Certified bond orders and spin correlations of a C₁₂H₁₂ hydrocarbon with one square in the Hubbard model

The molecule is C₁₂H₁₂, with the SMILES C=CC=C1C=CC1=C(C=C)C=C. Its 12 carbons, numbered in that order, have one π orbital each, and the 12 bonds are 1–2–…–10, 11–12, 4–7 and 8–11. The Hamiltonian is H = −t Σ hᵢⱼ + U Σ nᵢ↑nᵢ↓, where hᵢⱼ = Σσ (c†ᵢσ cⱼσ + h.c.) hops along a bond. Here t = 1 and U = 1, so energies are in units of t.

Consider the lowest state of this finite lattice model with 12 π electrons and total spin S = Sᶻ = 0, or the equal mixture if there are several. We bound its expectation values of 12 local operators X, such as h₉,₁₀, n₁↑n₁↓ and S₉·S₁₀. A bond's order is ⟨hᵢⱼ⟩/2.

Bounds are rounded outwards (lower ones down, upper ones up). Ratios and percentages come from the printed numbers.

The Hückel levels are ±2.373, ±1.758, ±1.387, ±1, ±0.475 and ±0.364, so 12 free electrons close a shell below a gap of 0.728. Atom by atom, the frontier orbitals are (0.18, 0.07, −0.16, −0.12, 0.50, 0.30, −0.39, −0.33, 0.14, 0.38, 0.14, 0.38) at −0.364 and (0.18, −0.07, −0.16, 0.12, 0.50, −0.30, −0.39, 0.33, 0.14, −0.38, 0.14, −0.38) at 0.364. A Lanczos vector of spin 0 over 853,776 determinants shows that the lowest singlet has ⟨H⟩ ≤ −11.9793, against −11.7122 for the best determinant found, a correlation energy of 0.2671. So that singlet's ⟨X⟩ lies between the least and greatest values over all moments that obey its ceiling on ⟨H⟩, make ⟨A†B⟩ a positive semidefinite matrix, and have ⟨A†Z⟩ = 0 for Z = Σnᵢ − 12 and the total Sᶻ and S⁺. They are also invariant under spin rotations, particle–hole conjugation and the symmetry (9↔11, 10↔12). A and B run over 1, cᵢσ, nᵢ, nᵢ↑nᵢ↓, cᵢ↑cᵢ↓ and the spins Sᵢ and the families below, together with adjoints, spin-rotated images and i ↔ j.

level | added | moments | ⟨H⟩ ≥ | room under the ceiling | room/correlation energy | seconds for all X
1 | nᵢ↓cᵢ↑ on the 12 atoms | 296 | −12.1589 | 0.1796 | 67% | 3.7
2 | Sᶻᵢcⱼ↑ + S⁻ᵢcⱼ↓ on the 12 bonds | 546 | −12.0619 | 0.0826 | 31% | 9.8
3 | Sᶻᵢcₖ↑ + S⁻ᵢcₖ↓ on the 13 pairs i, k two bonds apart; c†ᵢσ cⱼσ′ and cᵢσ cⱼσ′ on the 12 bonds; nᵢcⱼ↑ on the 12 bonds | 1785 | −12.0119 | 0.0326 | 12% | 130
4 | stationarity conditions, ⟨[H, A†B]⟩ = 0, true of any eigenstate, for A and B of the form cᵢ↑ or nᵢ↓cᵢ↑ | 1837 | −12.0110 | 0.0317 | 12% | 140

Each end of each interval on ⟨X⟩ has its own verified certificate.

X | free electrons | level 1 | level 2 | level 3 | level 4 | symmetry-averaged trial state
h₁₂ | 1.738 | [1.16, 1.93] | [1.38, 1.88] | [1.512, 1.820] | [1.607, 1.735] | 1.699
h₂₃ | 0.977 | [0.44, 1.49] | [0.61, 1.33] | [0.737, 1.190] | [0.892, 1.042] | 0.958
h₃₄ | 1.522 | [0.91, 1.77] | [1.15, 1.70] | [1.311, 1.632] | [1.399, 1.539] | 1.496
h₄₅ | 0.810 | [0.19, 1.40] | [0.40, 1.22] | [0.548, 1.056] | [0.689, 0.922] | 0.798
h₄₇ | 0.662 | [0.07, 1.23] | [0.27, 1.05] | [0.419, 0.902] | [0.561, 0.768] | 0.659
h₉,₁₀ | 1.779 | [1.40, 1.90] | [1.53, 1.86] | [1.618, 1.814] | [1.678, 1.760] | 1.737
h₉,₁₀ − h₄₇ | 1.117 | [0.38, 1.66] | [0.62, 1.48] | [0.796, 1.324] | [0.945, 1.171] | 1.078
n₁↑n₁↓ | 0.250 | [0.06, 0.34] | [0.108, 0.273] | [0.141, 0.239] | [0.170, 0.208] | 0.191
n₈↑n₈↓ | 0.250 | [0.09, 0.34] | [0.150, 0.282] | [0.178, 0.257] | [0.196, 0.244] | 0.219
S₁·S₃ | 0.000 | [−0.60, 0.60] | [−0.28, 0.52] | [−0.038, 0.071] | [−0.030, 0.065] | 0.025
S₄·S₇ | −0.041 | [−0.59, 0.59] | [−0.20, 0.05] | [−0.132, 0.008] | [−0.123, 0.001] | −0.048
S₉·S₁₀ | −0.297 | [−0.58, 0.58] | [−0.453, −0.283] | [−0.4192, −0.3152] | [−0.3799, −0.3534] | −0.3692

Level 1 proves that bond 9–10 has a higher order than 4–7. Level 3 proves that the interaction lowers ⟨n₁↑n₁↓⟩ and that the interaction lowers ⟨S₉·S₁₀⟩. Level 4 proves that the interaction lowers ⟨n₈↑n₈↓⟩. No level proves that the spins on atoms 1 and 3 are ferromagnetically correlated, as in the trial state. Subtracting level 4's intervals of h₉,₁₀ and h₄₇ would give [0.910, 1.199], 1.28 times as wide as bounding the difference itself. Stationarity narrows the intervals by 11% for S₄·S₇ up to 75% for S₉·S₁₀.

A worse trial state raises the ceiling. At level 3 the interval for h₄₇ then grows like this:

ceiling raised by | room | interval | width/√room
0 | 0.0326 | [0.419, 0.902] | 2.7
0.03 | 0.0626 | [0.324, 0.991] | 2.7
0.1 | 0.1326 | [0.166, 1.132] | 2.7
0.5 | 0.5326 | [−0.339, 1.541] | 2.6

From the first row to the third, the width goes as the room to the power 0.49, near the ½ expected if the least energy at fixed ⟨X⟩ is quadratic in ⟨X⟩.